Delsarte–Yudin and Cohn–Woo three-point bounds for 45 particles on the sphere S⁶ with the Yukawa repulsion exp(−2r)/r

N = 45 classical particles lie on the unit sphere in ℝ⁷, and r is the chord between two. The energy E sums exp(−2r)/r over all 990 pairs, and E₀ is its minimum.

Bounds are rounded outwards (lower ones down, upper ones up). The percentages that pairs and triples leave or close come from the printed bounds, and shares of the slack are rounded so that they add up.

Write exp(−2r)/r as f(t), with t = x·y = 1 − r²/2. The zonal polynomials of S⁶ are P₁ = t, P₂ = (7t² − 1)/6, P₃ = (3t³ − t)/2, P₄ = (33t⁴ − 18t² + 1)/16, P₅ = (143t⁵ − 110t³ + 15t)/48, … By the addition theorem, each structure factor S_k = 1 + (2/45) Σ_pairs P_k(t) is a sum of squares. For h = Σ c_k P_k,
E = 1012.5 c₀ − 22.5 h(1) + Σ_pairs (f − h) + 22.5 Σ_(k≥1) c_k S_k,
so E₀ ≥ 1012.5 c₀ − 22.5 h(1) if h ≤ f and c₁, c₂, … ≥ 0.

Where should h touch f? The uniform moments are ⟨t^j⟩ = 0, 1/7, 0, 1/21, 0, … If S₁ to S_m vanished, a particle's 44 partners would have Σ t^j = 45⟨t^j⟩ − 1 = −1, 38/7, −1, 8/7, −1, … up to j = m. Rule m, the Gauss or Radau quadrature for these sums, puts w partners at each root t of a polynomial. As f's derivatives are nonnegative, its Hermite interpolant there is an h ≤ f. Each has c_k ≥ 0, and proves E₀ ≥ 22.5 Σ w f. The last column is the rule's own 1 + Σ w P_(m+1)(t), which no real configuration can make negative. All entries are calculated from the unrounded t and w.
m | polynomial | t (w) | f(t) | lower bound | S_(m+1)
1 | 44t + 1 | −0.023 (44) | 0.04003 | 39.6 | −6.3
2 | (t + 1)(301t − 31) | −1 (5.02), 0.103 (38.98) | 0.009158, 0.05125 | 45.98 | −6.0
3 | 259t² + 42t − 31 | −0.436 (18.39), 0.274 (25.61) | 0.01989, 0.07458 | 51.209 | −0.68
4 | (t + 1)(279t² + 22t − 31) | −1 (0.57), −0.375 (19.81), 0.296 (23.62) | 0.009158, 0.02187, 0.07857 | 51.629 | 1.0
At m = 5, 30t³ + 63t² + 4t − 7 has a root outside (−1, 1). Rule 4 has S₆ = 3.0, S₇ = −0.016, S₈ = 0.79, S₉ = 0.66, S₁₀ = 1.8. Imposing S_k ≥ 0 up to k = 18 gives 51.630.

For an explicit h of degree 4, round the nodes to −1, −0.4, −0.4, 0.3, 0.3 (doubled where h is tangent). Calculated unrounded and shown to 6 decimals, f's divided differences are
order 0: 0.009158, 0.021037, 0.021037, 0.079288, 0.079288
order 1: 0.019799, 0.032658, 0.083215, 0.190656
order 2: 0.021431, 0.072224, 0.153486
order 3: 0.039072, 0.116088
order 4: 0.059244
h = 0.009158 + 0.019799(t + 1) + 0.021431(t + 1)(t + 0.4) + 0.039072(t + 1)(t + 0.4)² + 0.059244(t + 1)(t + 0.4)²(t − 0.3)
= 0.040937 + 0.079729t + 0.116643t² + 0.127937t³ + 0.059244t⁴
= 0.060422 + 0.122374 P₁ + 0.127678 P₂ + 0.085291 P₃ + 0.028724 P₄.
Here f − h = (t + 1)(t + 0.4)²(t − 0.3)² f⁽⁵⁾(ξ)/120 ≥ 0, h(1) = 0.424489 and E₀ ≥ 51.62.

Could real particles follow rule 4? Call its shells A, B, C. The polynomials ℓ_a = Σ ℓ_ak P_k that are 1 on shell a and 0 on the others are 0.0392 + 0.0973 P₁ + 1.0582 P₂, 0.3656 − 1.6776 P₁ − 2.0432 P₂, 0.5952 + 1.5802 P₁ + 0.985 P₂. Sums of their products would be uniform averages, so a pair in shell c, at t, would carry 45 Σ ℓ_ak ℓ_bk P_k(t)/n_k − ℓ_a(1)δ_bc − ℓ_b(1)δ_ac triangles with the other sides a and b, where n_k = 1, 7, 27 counts harmonics. The table uses the unrounded t and ℓ, and takes each triangle on one of its sides.
ab on c | Gram determinant | count
AA on A | −4 | −0.515
AB on A | −1.891 | 1.446
AC on A | −0.495 | −1.362
BB on A | −0.563 | −5.119
BC on A | −0.006 | 23.48
CC on A | −0.351 | 1.507
BB on B | 0.472 | 5.922
BC on B | 0.714 | 13.033
CC on B | 0.618 | 9.917
CC on C | 0.789 | 14.273
The count is negative for AA on A, AC on A and BB on A. The count is positive, although a negative determinant forbids the triangle, for AB on A, BC on A and CC on A.

For three distinct particles x, y, z let u = x·y, v = x·z, p = y·z − uv and q = (1 − u²)(1 − v²). The zonal polynomials of the azimuths about x become Q₀ = 1, Q₁ = p, Q₂ = (6p² − q)/5, Q₃ = (8p³ − 3pq)/5, Q₄ = (80p⁴ − 48p²q + 3q²)/35, Q₅ = (24p⁵ − 20p³q + 3pq²)/7, … Averaged over triples, M_k[i, j] = 43⟨u^i v^j Q_k⟩ + ⟨u^(i+j) (1 − u²)^k⟩ is positive semidefinite, by the same addition theorem, and the Gram determinant requires q ≥ p². A semidefinite program adds this up to total degree D, and interval arithmetic verifies its bound.
D | moments | nearest shells t (w) with w > 0.06, uncertified | lower bound | seconds
8 | 40 | −1 (0.4), −0.86 (0.4), −0.37 (19.7), 0.3 (23.5) | 51.672 | 0.3
10 | 66 | −1 (0.3), −0.85 (0.7), −0.38 (17.3), −0.2 (2.7), 0.3 (23) | 51.717 | 1.3
12 | 101 | …, −0.84 (0.2), −0.57 (3.6), −0.32 (16.8), 0.12 (1.3), 0.31 (21.8) | 51.743 | 2.3
14 | 146 | …, −0.61 (2.3), −0.35 (16.4), −0.12 (1.8), 0.17 (2.6), 0.31 (20.4) | 51.761 | 7.7
16 | 203 | …, −0.42 (4.2), −0.31 (13.7), 0.08 (0.8), 0.25 (7.7), 0.33 (14.9) | 51.764 | 23

The best of 1000 numerical descents has, numerically, 11 kinds of site, with t from −0.999 to 0.422. Its verified energy gives 51.764 ≤ E₀ ≤ 51.917. Random positions average 67.06, so the correlation energy (the amount that the upper bound saves) is 15.14. Pairs alone leave 1.9% of the correlation energy. Triples close 14.6% of that at D = 8, 30.3% at D = 10, 39.4% at D = 12, 45.6% at D = 14 and 46.7% at D = 16, leaving 1.0%.

At D = 10 the gain over pairs (uncertified) falls to 82% without M₀, 19% without M₁, 45% without M₂ and 32% without M₃. It stays above 95% without any one of q ≥ p², M₄ and M₅. At D = 16, S₁ to S₈ are 0, 0.00064, 0, 0.053, 1.2, 2.5, 0.42, 0.71 in the relaxed optimum (where 0 means under 10⁻⁴) and 4.3×10⁻⁶, 0.0017, 0.012, 0.10, 1.2, 2.2, 0.60, 0.70 in the trial. On the trial, the certificate's slack comes from M₃ (36%), penalized triangles (30%), M₂ (16%), M₄ (7%), M₁ (6%) and smaller terms (5%). No pair's slack can exceed the gap, so interval bounds on it show that a ground state has every r ≥ 0.34.